Saturation field of competing exchange on the stacked triangular kagome lattice, J = (1, 1, −1, 0.8)

Spins 1/2 sit on the infinite stacked triangular kagome lattice (identical layers directly above each other). Its 3D cell has nine sites (A1 to A3, B1 to B6), and B5(0,−1,0) is B5 shifted by (0,−1,0) cells. Each cell's 27 bonds form four symmetry classes:
class 1, J₁ = 1: A1–B1, A1–B3, A1–B5(0,−1,0), A1–B6(0,−1,0), A2–B1, A2–B2, A2–B4, A2–B5, A3–B2, A3–B3, A3–B4(−1,0,0), A3–B6(−1,0,0) (in a layer, making sheets)
class 2, J₂ = 1: B1–B2, B1–B3, B2–B3, B4–B5, B4–B6, B5–B6 (in a layer, making triangles)
class 3, J₃ = −1: A1–A1(0,0,1), A2–A2(0,0,1), A3–A3(0,0,1) (between layers, making chains)
class 4, J₄ = 0.8: B1–B1(0,0,1), B2–B2(0,0,1), B3–B3(0,0,1), B4–B4(0,0,1), B5–B5(0,0,1), B6–B6(0,0,1) (between layers, making chains)
H = Σ J Sᵢ·Sⱼ − h Σ Sᶻᵢ counts each bond once, with ħ = 1. Bound h*, the least h at which the fully polarized state is a ground state.

Bounds are rounded outwards (lower ones down, upper ones up), and a tiny safety margin can shift even round values. Gaps come from the printed bounds.

Let p₁, p₂, p₃, p₄ average the singlet projector Π = 1/4 − S·S by class, and n average ν = 1/2 − Sᶻ. A cell's energy exceeds the polarized state's by −12p₁ − 6p₂ + 3p₃ − 4.8 p₄ + 9hn. Since 0 ≤ Πᵢⱼ ≤ νᵢ + νⱼ, and the antiferromagnetic couplings sum to 4 at A1 and 5.6 at B1, h* ≤ 5.6.

Give a magnon, or one flipped spin, the amplitudes u = 0, 1, −1, −4, 0, 4, 0, −4, 4 on A1, A2, A3, B1, B2, B3, B4, B5, B6, changing sign with each step along the third axis. A bond's Π is then (Δu)²/2, and by class Σ(Δu)² is 4 × 1² + 4 × 4² + 4 × 5² = 168, 4 × 4² + 2 × 8² = 192, 2 × 2² = 8 and 4 × 8² = 256. So h* ≥ (168 + 192 − 8 + 0.8 × 256)/(2 × 66) = 232/55 > 4.218.

A search for compact bound states of two, three or four magnons found none that beats one magnon.

Spread the coefficients of −12p₁ − 6p₂ + 3p₃ − 4.8 p₄ + 9hn over a cluster to make an operator W, perhaps with added terms whose weights cancel over equivalent places. If W ≥ 0, then summing its symmetry copies shows that no state lies below the polarized one, so h* ≤ h. Here is one of 12 clusters tried with tuned weights, the best trade-off of bound and simplicity in its size range:
I, a square with four of its twelve neighbours: B1, B2, B2(0,0,1), B1(0,0,1), B3, B3(0,0,1), A2, A2(0,0,1)
The table has the best h at which a search by Newton's method certified each, to 0.001, with the number of free weights in brackets.
cluster | sites | equal weights | tuned weights | added pair terms | added three-site terms | gap relative to 4.218 | seconds
I | 8 | 4.601 | 4.219 (3) | 4.219 (9) | 4.219 (22) | 0.024% | 2

At h = 4.22, number the sites of I from 1 to 8 and share out these weights evenly:
Π, class 1, total −12: −12 over 1–7, 2–7, 3–8, 4–8
Π, class 2, total −6: −2.948 over 1–2, 3–4; −3.052 over 1–5, 2–5, 3–6, 4–6
Π, class 3, total 3: 3 over 7–8
Π, class 4, total −4.8: −2.177 over 1–4, 2–3; −2.623 over 5–6
ν, A sites, total 12.66: 12.66 over 7, 8
ν, B sites, total 25.32: 17.782 over 1, 2, 3, 4; 7.538 over 5, 6
With 1 to 6 flipped spins, W's lowest levels are 0.0015, 0.64, 1.9, 5.4, 10, 17, and no other sector of flipped spins goes below the least of them. Interval Cholesky factorization proves W ≥ 0.0014 outside the polarized state, where it vanishes, so h* ≤ 4.22. The table's 4.219 comes from a separate certificate at that h, with the weights tuned to seven decimals.

The best upper bound is the table's entry for I with tuned weights, whose certificate isn't printed. So 4.218 ≤ h* ≤ 4.219. The two sides are only 0.001 apart.